Lower bounds from smaller clusters, for charges (−3, +3, +1, −1) of masses (5, 1, 1, 1)

Four point charges move in continuous three-dimensional space, with H = Σ pᵢ²/2mᵢ + Σᵢ<ⱼ qᵢqⱼ/rᵢⱼ and ħ = 1. Particles 1 to 4 have charges −3, +3, +1, −1 and masses 5, 1, 1, 1. E is the bottom of the spectrum, at zero total momentum. Labels such as 12 name groups of particles. Bound E by splitting H.

Bounds are rounded outwards (lower ones down, upper ones up). Gaps, and percentages of them, come from the printed numbers.

If H is split into pieces, E is at least the sum of their ground energies. An attraction −g/r with kinetic energy νk²/2, where the momentum k is conjugate to the separation, has the ground energy −g²/(2ν). An isolated pair has ν = 1/mᵢ + 1/mⱼ:
attracting pairs | g | ν | energy alone
12 | 9 | 1.2 | −33.75
13 | 3 | 1.2 | −3.75
24 | 3 | 2 | −2.25
34 | 1 | 2 | −0.25

Drop the repulsions (14, 23) and divide each particle's kinetic energy equally among its attractions. Rounded down, the pairs get ν₁₂ = ν₁₃ = 0.6; ν₂₄ = ν₃₄ = 1, so E ≥ −½[81/0.6 + 9/0.6 + 9/1 + 1/1] = −80.00. Better, particle 1 gives all to 12; 2 gives all to 12; 3 gives 0.86 to 13 and 0.14 to 34; 4 gives 0.86 to 24 and 0.14 to 34. Then ν₁₂ = 1.2; ν₁₃ = ν₂₄ = 0.86; ν₃₄ = 0.28, and E ≥ −½[81/1.2 + 2 × 9/0.86 + 1/0.28] ≥ −46.01.

At zero total momentum p₁ can be eliminated, and any combination Σcₙpₙ with cⱼ − cᵢ = 1 (and c₁ = 0) is conjugate to the separation of i and j. A semidefinite program picks
k₁₂ = p₂ + 0.16p₃ + 0.24p₄, ν₁₂ = 1.185
k₁₃ = 0.02p₂ + p₃ + 0.15p₄, ν₁₃ = 1.05
k₂₄ = −0.09p₂ + 0.11p₃ + 0.91p₄, ν₂₄ = 1.158
k₃₄ = 0.01p₂ − 0.46p₃ + 0.54p₄, ν₃₄ = 0.475
To three decimals, Σνk² is 1.195p₂² + 1.195p₃² + 1.189p₄² + 0.394p₂·p₃ + 0.391p₂·p₄ + 0.402p₃·p₄, and twice the kinetic energy is 1.2p₂² + 1.2p₃² + 1.2p₄² + 0.4p₂·p₃ + 0.4p₂·p₄ + 0.4p₃·p₄. Unrounded, the latter minus the former is positive semidefinite. So E ≥ −½[81/1.185 + 9/1.05 + 9/1.158 + 1/0.475] ≥ −43.41.

A triple can also keep part of a repulsion. Each takes a positive part of the kinetic form, which fixes its three ν (rounded here, with their shares of the isolated values; the rest of each is spent in triples that lack that pair). Its energy is at least inf (hφ)/φ for its Hamiltonian h and any φ > 0 (Barta). Here log φ is a polynomial of 255 terms in compactified distances, and Bernstein expansions verify the infimum. With optimized shares:
123: potential −4.32/r₁₂ − 2.91/r₁₃ + 2.88/r₂₃, with ν₁₂ = 0.5760 (48%), ν₁₃ = 0.5089 (42%), ν₂₃ = 0.5293 (26%). Its pair 12 alone would have −16.20, and the triple is above −16.234.
124: potential −4.68/r₁₂ − 2.91/r₂₄ + 2.91/r₁₄, with ν₁₂ = 0.6240 (52%), ν₂₄ = 0.8642 (43%), ν₁₄ = 0.0846 (7.1%). Its pair 12 alone would have −17.55, and the triple is above −17.590.
134: potential −0.09/r₁₃ − 0.48/r₃₄ + 0.09/r₁₄, with ν₁₃ = 0.4036 (34%), ν₃₄ = 0.9600 (48%), ν₁₄ = 0.2201 (18%). Its pair 34 alone would have −0.120, and the triple is above −0.121.
234: potential −0.09/r₂₄ − 0.52/r₃₄ + 0.12/r₂₃, with ν₂₄ = 0.3857 (19%), ν₃₄ = 1.0400 (52%), ν₂₃ = 0.2028 (10%). Its pair 34 alone would have −0.130, and the triple is above −0.131.
So E ≥ −16.234 − 17.590 − 0.121 − 0.131 ≥ −34.08.

From above, the separately calculated fragments 12 + 34 give E ≤ −34.00, which 200 correlated Gaussians don't improve. Relative to that energy:
pieces | E ≥ | gap | seconds
pairs, equal shares | −80.00 | 135% | –
pairs, tuned shares | −46.01 | 35% | –
pairs, mixed momenta | −43.41 | 28% | 0.04
triples | −34.08 | 0.24% | 60
Thus −34.08 ≤ E ≤ −34.00, from the row for triples. Triples close 99% of the gap that pairs leave.

The rest is uncertified. The triples' own trial energies add up to −34.00, so all of their gap could come from bounding them, and not from the splitting. With the repulsions dropped, the best triples would give about −42.9. The last column is the loss, relative to |E|, of the best splitting without that triple and its copies.
triple | loss without it
123 | 11%
124 | 10%
134 | under 0.5%
234 | under 0.5%